A donor in a flat parabolic dot and a perpendicular magnetic field

The confinement has ω_x = 1 and ω_y = 4, and B = 3 lies along z. In effective atomic units and without spin, H = ½(p + A)² + ½x² + 8y² − 1/r, with A = (−2.4y, 0.6x). Enclose E, the lowest level with even parity under (x, y) → (−x, −y), in the 2D continuum.

Bounds, including intermediate ones, are rounded outwards (lower ones down, upper ones up), and each ε up to which W ≥ 0 is proved is rounded down. Gaps and percentages come from the printed numbers.

Expanded, H = H₀ − 1/r with H₀ = ½p² + 0.68x² + 10.88y² + 0.6x p_y − 2.4y p_x. Its normal modes have Ω⁴ − 26Ω² + 16 = 0, or Ω = 0.79416 and 5.0368. So its spectrum in the sector starts at E₀ ≈ 2.915.

By the diamagnetic inequality, 0.4(p + A)² − 1/r ≥ −2/0.8. The rest of H is at least 1.157, so E ≥ −1.343. Giving 0.365p² to the attraction puts its level n = 1/2 at −2/0.73. Then H₀ − 0.365p² has Ω⁴ − 9.1224Ω² + 8.294e-4 = 0, or Ω = 0.009535 and 3.020, so it's at least 1.514. Together, E ≥ −1.226. From above, the trial function e^(−λr) with n, m = 1/2, 0 has ⟨H⟩ = 0.5λ² − 2λ + 8.67/λ², and λ = 2.8 gives E ≤ −0.574.

To prove E ≥ ε, show that H − ε has no negative eigenvalue. For a share t of the kinetic energy, write H − ε = [t(p² + λ²)/2 − 1/r] + W. The bracket is diagonal in the Sturmians, which are Coulomb functions with the common exponent λ and ⟨1/r⟩ = 1. Its entries are tλn − 1, with n = radial nodes + |m| + ½, so only the first few are negative. If W ≥ 0, then W ≥ WP(PWP)⁻¹PW for any projector P (Aronszajn), and with P on a few Sturmians that leaves a finite matrix. For one function φ, with w = ⟨s, Wφ⟩ on each Sturmian s, the determinant changes sign, so that one negative eigenvalue is lifted, if ⟨φ, Wφ⟩ + Σw²/(tλn − 1) < 0. Sturmians left out of a table have w = 0.

Take t = 0.49, λ = 3.5 and ε = −0.928. Then H₀ − 0.245p² has Ω⁴ − 14.6712Ω² + 1.7806 = 0, or Ω = 0.34984 and 3.8143, so it's at least 2.0820. That is at least ε + tλ²/2 = 2.07325, so W ≥ 0. For the single Sturmian φ with n, m = 1/2, 0,
  Wφ = [0.8925/r − 5.197 + 0.68x² + 10.88y² + 0.6x p_y − 2.4y p_x]φ.
The table has each operator's element between s and φ at λ = 1. By scaling, w is their sum with the weights −5.197/3.5 ≈ −1.48486, 0.68/3.5³ ≈ 0.0158601, 10.88/3.5³ ≈ 0.253761, 0.6/3.5 ≈ 0.171429 and −2.4/3.5 ≈ −0.685714, plus 0.8925 for s = φ.
s (n, m) | overlap | x² | y² | x p_y | y p_x | w | tλn − 1 | w²/(tλn − 1)
1/2, 0 | 1/2 | 3/8 | 3/8 | 0 | 0 | 0.25118 | −0.1425 | −0.44275
3/2, 0 | −1/2 | −9/8 | −9/8 | 0 | 0 | 0.43911 | 1.5725 | 0.12262
5/2, 0 | 0 | 9/8 | 9/8 | 0 | 0 | 0.30332 | 3.2875 | 0.027986
5/2, 2 | 0 | 5√6/16 | −5√6/16 | √6/8 | √6/8 | −0.33957 | 3.2875 | 0.035075
5/2, −2 | 0 | 5√6/16 | −5√6/16 | −√6/8 | −√6/8 | −0.024638 | 3.2875 | 1.85e-4
7/2, 0 | 0 | −3/8 | −3/8 | 0 | 0 | −0.10111 | 5.0025 | 0.00204
7/2, 2 | 0 | −√30/16 | √30/16 | 0 | 0 | 0.081440 | 5.0025 | 0.00133
7/2, −2 | 0 | −√30/16 | √30/16 | 0 | 0 | 0.081440 | 5.0025 | 0.00133
The last column and ⟨φ, Wφ⟩ = 0.25118 add up to −0.0010 < 0. That lifts the bracket's only negative entry, so E ≥ −0.928.

Now P takes all Sturmians with n ≤ N. The upper bound is Rayleigh–Ritz's in the same shells, with its own λ, and both are checked in interval arithmetic.
N | functions | λ | t | lower | upper | gap/binding | seconds, given λ
1/2 | 1 | 3.5 | 0.49 | −0.926 | −0.57 | 0.094 | 0.02
3/2 | 2 | 2.9 | 0.634 | −0.904 | −0.72 | 0.048 | 0.02
5/2 | 5 | 4 | 0.395 | −0.8939 | −0.861 | 0.0087 | 0.02
9/2 | 13 | 4 | 0.3944 | −0.8866 | −0.8831 | 9.2e-4 | 0.03
13/2 | 25 | 5 | 0.27 | −0.88505 | −0.88466 | 1.0e-4 | 0.02
19/2 | 50 | 5 | 0.27 | −0.884819 | −0.8847999 | 5.0e-6 | 0.04
27/2 | 98 | 8 | 0.1134 | −0.88480375 | −0.88480351 | 6.3e-8 | 0.09
With E₀ ≈ 2.915475947, the binding energy obeys 3.80027945 ≤ E₀ − E ≤ 3.80027970, and relative gaps use its lower end. The earlier lower bounds fall short of the best upper one by 12% (diamagnetic inequality), 9.0% (shared kinetic energy) and 1.1% (one-function projection).

Perturbation theory from −2 adds 2.1675 at first order, and −5.187 (|m| = 0) and −2.311 (|m| = 2) at second order. Its total, −7.33, is below the best lower bound by 170% of the binding energy.

Keeping only the lowest angular momenta, at N = 13/2 and the same λ, with t searched afresh:
max abs(m) | its weight in ψ at N = 27/2 (uncertified) | lower | upper
0 | 0.9883 | −0.921 | −0.75
2 | 0.0113 | −0.8871 | −0.8779
4 | 3.6e-4 | −0.88516 | −0.88427

At N = 13/2 and λ = 5, a small t leaves more Sturmians with tλn < 1, and a large t makes W ≥ 0 fail sooner:
t | 1/(tλ) | W ≥ 0 is proved up to ε = | lower
0.03 | 6.67 | 2.496 | −0.943
0.07 | 2.86 | 1.936 | −0.8884
0.1 | 2.00 | 1.515 | −0.8869
0.27 | 0.741 | −0.885 | −0.88505
0.5 | 0.400 | −4.189 | −4.19

The best Ritz function's moments (uncertified), with the first trial's in brackets, are ⟨1/r⟩ ≈ 5.09 (5.60), ⟨x²⟩ ≈ 0.110 (0.0957), ⟨y²⟩ ≈ 0.0724 (0.0957) and ⟨L_z⟩ ≈ 0.0214 (0).

Other levels, bounded the same way:
sector | level | lower | upper | level − E ≥ | ≤
odd m | 1 | 2.4537 | 2.4538 | 3.3385 | 3.3387

Varying B:
B | E₀ | binding at least | at most
1.05 | 2.555 | 3.6177 | 3.6180
2.1 | 2.712 | 3.6982 | 3.6986
3 | 2.915 | 3.8002 | 3.8003
4.2 | 3.265 | 3.9683 | 3.9684